Relaxation rate of a kinetically constrained spin chain

In equilibrium the sites of an infinite chain independently hold 0 or 1, with probabilities 2/3 and 1/3. Site i is redrawn at rate 1 in the surroundings 0·1, 1·0, 1·1 (the dot is site i), and is frozen otherwise. Bound the generator's gap Δ.

All bounds are rounded outwards (lower ones down, upper ones up). The percentage width comes from the printed bounds.

Minus the generator is H = Σhᵢ, where hᵢ = g(1 − average over site i), and the rate g depends on the context, which is written with a dot for that site. A site with 1 on its right is always mobile, so that string can spread to free any site, and only constants are invariant.

On 2 free sites (in parentheses) between fixed ones, the nonzero blocks of H are
0(00,01,10,11)1 (and 1 more with this spectrum): [[1,−1,0,0], [−2,3,0,−1], [0,0,1,−1], [0,−2,−2,4]]/3, characteristic polynomial x(x − 1)(3x² − 6x + 1), eigenvalues 0, (3 − √6)/3, 1, (3 + √6)/3
0(01,10,11)0: [[1,0,−1], [0,1,−1], [−2,−2,4]]/3, eigenvalues 0, 1/3, 5/3
1(00,01,10,11)1: [[2,−1,−1,0], [−2,3,0,−1], [−2,0,3,−1], [0,−2,−2,4]]/3, eigenvalues 0, 1 (×2), 2

On 3 free sites, the slowest blocks of H are
0(000,001,010,011,100,101,110,111)1 (and 1 more with this spectrum): [[1,−1,0,0,0,0,0,0], [−2,3,0,−1,0,0,0,0], [0,0,2,−1,0,0,−1,0], [0,−2,−2,5,0,0,0,−1], [0,0,0,0,2,−1,−1,0], [0,0,0,0,−2,3,0,−1], [0,0,−2,0,−2,0,5,−1], [0,0,0,−2,0,−2,−2,6]]/3, characteristic polynomial x(x − 1)(81x⁶ − 648x⁵ + 1962x⁴ − 2796x³ + 1869x² − 492x + 32), eigenvalues 0, 0.0944, 0.409, 1, 1.18, …
0(001,010,011,100,101,110,111)0: [[1,0,−1,0,0,0,0], [0,2,−1,0,0,−1,0], [−2,−2,5,0,0,0,−1], [0,0,0,1,0,−1,0], [0,0,0,0,1,0,−1], [0,−2,0,−2,0,5,−1], [0,0,−2,0,−2,−2,6]]/3, characteristic polynomial x(3x² − 6x + 1)(81x⁴ − 405x³ + 603x² − 285x + 38), eigenvalues 0, (3 − √6)/3, 0.225, 0.487, 1.58, …

Upper bounds. A test function Σₓe^(ikx)uₓ gives Δ ≤ f/S, its Dirichlet form over its variance, per site. Below, [w] is 1 where the string w occurs and 0 elsewhere. For u = [000000] at k = 0, f sums probability × rate × |change|² over one direction of each move that contributes: 00000(1→0)1 32/2187 × 2/3 × 1; 1(1→0)00000 32/2187 × 2/3 × 1. S is the Fourier sum of the covariances at all distances, and both come from unrounded values. The best few distinct bounds from each length of string, with k the best multiple of π/2 or π/3 for each u:
u | mean | covariance at distance 0, 1, … | k | S | f | Δ ≤
[0] | 2/3 | 2/9 | 0 | 2/9 | 10/81 | 5/9
[00] | 4/9 | 20/81, 8/81 | 0 | 4/9 | 8/81 | 2/9
[01] | 2/9 | 14/81, −4/81 | 0 | 2/27 | 2/81 | 1/3
[000] | 8/27 | 152/729, 80/729, 32/729 | 0 | 376/729 | 16/243 | 6/47
[001] | 4/27 | 92/729, −16/729, −16/729 | π/3 | 92/729 | 16/243 | 12/23
[0000] | 16/81 | 1040/6561, 608/6561, 320/6561, 128/6561 | 0 | 3152/6561 | 32/729 | 18/197
[00000] | 32/243 | 0.114, 0.0704, 0.0412, 0.0217, … | 0 | 7840/19683 | 64/2187 | 18/245
[000000] | 64/729 | 0.0801, 0.0508, 0.0313, 0.0183, … | 0 | 0.308 | 128/6561 | 0.0634
Optimizing u on 2, 3, 7, 9 sites (2, 4, 64, 256 parameters, 0.6 s) gives Δ ≤ 0.147, 0.0811, 0.0376, 0.0316 at k = 0.

Lower bounds. Let εₘ be the least nonzero level of m consecutive terms with the worst fixed boundary. Terms more than 1 apart commute, so their products are ≥ 0, and ‖h‖ ≤ 1. Squaring the block and adding its translates, as Knabe did, then gives Δ ≥ (mεₘ − 1)/(m − 1), which no length below makes positive. More flexibly, a semidefinite program makes Σᵢⱼhᵢhⱼ/(m − |i − j|) − γΣhᵢ/m + Y⊗1 − 1⊗Y ≥ 0 on the block, where Y acts on the excited states of m − 1 terms, within each class of strings that they connect. Over all translates Y cancels and only distant products are missing, so H² ≥ γH and Δ ≥ γ.
m | largest matrix | εₘ ≥ | that boundary | unknowns in Y | γ | seconds
2 | 4 | 0.1835 | 0…1 | 3 | fails (≈ −0.53) | 0.02
3 | 8 | 0.0944 | 0…1 | 21 | fails (≈ −0.021) | 0.02
4 | 16 | 0.0601 | 0…1 | 105 | 0.00612 | 0.05
5 | 32 | 0.0434 | 0…1 | 465 | 0.00787 | 0.2
6 | 64 | 0.0340 | 0…1 | 1953 | 0.00802 | 2
7 | 128 | 0.0280 | 0…1 | 8001 | 0.00808 | 82
8 | 256 | 0.0240 | 0…1 | – | not run | 0.2

What mattered at m = 6. Each version of that inequality is limited by a worst block state (uncertified), whose products at distance 0, 1, … add up to about the best γ, in units of its energy. With Y = 0 it has 7, 19, 24, 24, 19, 7% of its energy on successive terms (averaged over degenerate states), whereas Y forces equal shares.
version | % of its energy in the leading contexts | products by distance | γ
Y = 0 | 0·1: 44, 1·0: 44, 1·1: 12 | 1.000, −1.227, 0.083, 0.005, 0.0003, ≈0 | none
no products beyond distance 1 | 0·1: 36, 1·0: 36, 1·1: 28 | 1.000, −1.206 | none
full | 0·1: 47, 1·0: 47, 1·1: 6 | 1.0000, −1.0465, 0.0524, 0.0021, 0.0001, ≈0 | 0.00802

So 0.00808 ≤ Δ ≤ 0.0316, a width of 74% of the upper bound.